Counting the bound states of the well e^(−r) + 4e^(−5r)

In the continuum in three dimensions, H = −∇² + V(r) (ħ = 1, mass ½), with V(r) = −150(e^(−r) + 4e^(−5r)). For E = 0, −15 and −60, limit the number N(ℓ) of levels below E with angular momentum ℓ, and the total Σ(2ℓ + 1)N(ℓ).

Limits and their constants are rounded outwards to the digits shown (lower ones down, upper ones up), before being turned into whole counts. The tables' limits and the percentages come from the printed numbers.

In t = ln r, N(ℓ) counts the levels of −d²/dt² − q below −λ², where λ = ℓ + ½ and q = r²(E − V). At E = 0, q = 150r²(1 + 4e^(−4r))e^(−r), which peaks at r ≈ 2.0. As q ≤ 81.32 ≤ 9.5², only ℓ ≤ 8 can count (Hardy). Each nodal interval needs its own share of ∫q₊^p dt, where q₊ = max(q, 0) (Bargmann for p = 1, otherwise Glaser–Martin–Grosse–Thirring):
∫q₊ dt = 174, times 1/2, gives N ≤ 87.00/λ
∫q₊² dt = 56921/6 ≈ 9486.8, times 3/16, gives N ≤ 1779/λ³
∫q₊⁴ dt ≈ 4.2113×10⁷, times 945/8192, gives N ≤ 4859000/λ⁷
∫√q₊ dt ≈ 28.543, times 2/π, gives N ≤ 18.18, as V is monotonic (Calogero–Cohn)
Solvable wells in t, with y ∝ r^b, give both limits. Morse's c + A(2y − y²) has ⌈(√A − √(λ² − c))/|b| − ½⌉ levels. Pöschl and Teller's c + Ay/(1 + y)² has ⌈(√(A + b²/4) − 2√(λ² − c))/b − ½⌉ levels. A negative count means none. Interval arithmetic proves:
(a) Aimed at ℓ = 6, y = √(r/2) allows q ≥ −132.77 + 210(2y − y²), so N ≥ ⌈28.482 − 2√(λ² + 132.77)⌉.
(b) Aimed at ℓ = 0, y = (r/2.2)^(3/4) allows q ≥ −10.41 + 79(2y − y²), so N ≥ ⌈11.350 − 4√(λ² + 10.41)/3⌉.
(c) Aimed at ℓ = 6, y = (r/1.8)^(5/2) allows q ≤ 26.81 + 240y/(1 + y)², so N ≤ ⌈5.717 − 4√(λ² − 26.81)/5⌉ for λ² > 26.81.
(d) Aimed at ℓ = 0, y = (r/1.6)^(3/2) allows q ≤ 348y/(1 + y)², so N ≤ ⌈11.947 − 4λ/3⌉.
The table has the three integral limits that depend on λ, which are to be rounded down, and the lettered ones, which are to be rounded up. Then come the range that all the limits prove, Calogero and Cohn's included, and the true N from a validated node count.
ℓ | p=1 | p=2 | p=4 | (a) | (b) | (c) | (d) | proved | N
0 | 174 | 14300 | 622000000 | 5.41 | 6.99 | none | 11.29 | 7–12 | 9
1 | 58.0 | 528 | 285000 | 5.24 | 6.60 | none | 9.95 | 7–10 | 8
2 | 34.8 | 114 | 7970 | 4.90 | 5.90 | none | 8.62 | 6–9 | 7
3 | 24.9 | 41.5 | 756 | 4.39 | 5.002 | none | 7.29 | 6–8 | 6
4 | 19.4 | 19.6 | 131 | 3.74 | 3.96 | none | 5.95 | 4–6 | 5
5 | 15.9 | 10.7 | 31.92 | 2.94 | 2.84 | 4.24 | 4.62 | 3–5 | 4
6 | 13.4 | 6.48 | 9.92 | 2.02 | 1.67 | 2.58 | 3.29 | 3 | 3
7 | 11.6 | 4.22 | 3.65 | 0.98 | 0.46 | 1.38 | 1.95 | 1–2 | 2
8 | 10.3 | 2.90 | 1.52 | −0.16 | −0.78 | 0.33 | 0.62 | 0–1 | 1
The total, 285, is bracketed by 7 + 21 + 30 + 42 + 36 + 33 + 39 + 15 = 223 and 12 + 30 + 45 + 56 + 54 + 55 + 39 + 30 + 17 = 338. For ℓ ≤ 8, Bargmann alone allows 1526, and all the integrals 700. Numerically, as λ rises from ½, N drops at λ ≈ 0.926, 2.085, 3.112, 4.054, 4.940, 5.797, 6.669, 7.586 and 8.543. These have Σλ ≈ 43.712 and Σλ³ ≈ 1778.6, which are 50% and 99.98% of their Lieb–Thirring limits, 87.00 and 1779.

At E = −15, q = 15r²(−1 + 10e^(−r) + 40e^(−5r)), which peaks at r ≈ 1.2 and vanishes at 2.30. As q ≤ 45.6 ≤ 7.5², only ℓ ≤ 6 can count. The integrals are about 84.694, 2722.5, 3936100 and 17.808, so N ≤ 42.35/λ, 510.5/λ³, 454100/λ⁷ and 11.34.
(a) Aimed at ℓ = 0, y = r/1.1 allows q ≥ −3.14 + 46(2y − y²), so N ≥ ⌈6.282 − √(λ² + 3.14)⌉.
(b) Aimed at ℓ = 4, y = (r/0.96)^(5/2) allows q ≤ 13.33 + 156y/(1 + y)², so N ≤ ⌈4.521 − 4√(λ² − 13.33)/5⌉ for λ² > 13.33.
(c) Aimed at ℓ = 0, y = (r/1.2)^(3/4) allows q ≤ 46(2y − y²), so N ≤ ⌈8.544 − 4λ/3⌉.
ℓ | p=1 | p=2 | p=4 | (a) | (b) | (c) | proved | N
0 | 84.7 | 4090 | 58200000 | 4.44 | none | 7.88 | 5–8 | 5
1 | 28.3 | 152 | 26600 | 3.96 | none | 6.55 | 4–7 | 5
2 | 16.94 | 32.7 | 744 | 3.21 | none | 5.22 | 4–6 | 4
3 | 12.1 | 11.91 | 70.6 | 2.35 | none | 3.88 | 3–4 | 3
4 | 9.42 | 5.61 | 12.2 | 1.44 | 2.42 | 2.55 | 2–3 | 2
5 | 7.70 | 3.07 | 2.99 | 0.50 | 1.24 | 1.22 | 1–2 | 1
6 | 6.52 | 1.86 | 0.93 | −0.46 | 0.22 | −0.12 | 0 | 0
The total, 90, is bracketed by 5 + 12 + 20 + 21 + 18 + 11 = 87 and 8 + 21 + 30 + 28 + 27 + 22 = 136.

At E = −60, q = 30r²(−2 + 5e^(−r) + 20e^(−5r)), which peaks at r ≈ 0.48 and vanishes at 0.990. As q ≤ 20.11 ≤ 4.5², only ℓ ≤ 3 can count. The integrals are about 32.670, 467.88, 135280 and 10.440, so N ≤ 16.34/λ, 87.73/λ³, 15610/λ⁷ and 6.65.
(a) Aimed at ℓ = 2, y = r/0.48 allows q ≥ −5.9 + 26(2y − y²), so N ≥ ⌈4.599 − √(λ² + 5.9)⌉.
(b) Aimed at ℓ = 0, y = (r/0.54)^(5/4) allows q ≥ −0.53 + 19(2y − y²), so N ≥ ⌈2.987 − 4√(λ² + 0.53)/5⌉.
(c) Aimed at ℓ = 2, y = (r/0.41)^(5/2) allows q ≤ 2.26 + 84y/(1 + y)², so N ≤ ⌈3.200 − 4√(λ² − 2.26)/5⌉ for λ² > 2.26.
(d) Aimed at ℓ = 0, y = (r/0.39)² allows q ≤ 0.02 + 92y/(1 + y)², so N ≤ ⌈4.322 − √(λ² − 0.02)⌉.
ℓ | p=1 | p=2 | p=4 | (a) | (b) | (c) | (d) | proved | N
0 | 32.7 | 702 | 2000000 | 2.11 | 2.28 | none | 3.85 | 3–4 | 3
1 | 10.9 | 25.995 | 914 | 1.74 | 1.65 | none | 2.83 | 2–3 | 2
2 | 6.54 | 5.62 | 25.6 | 1.11 | 0.90 | 1.61 | 1.83 | 2 | 2
3 | 4.67 | 2.05 | 2.43 | 0.33 | 0.12 | 0.68 | 0.83 | 1 | 1
The total, 26, is bracketed by 3 + 6 + 10 + 7 = 26 and 4 + 9 + 10 + 7 = 30.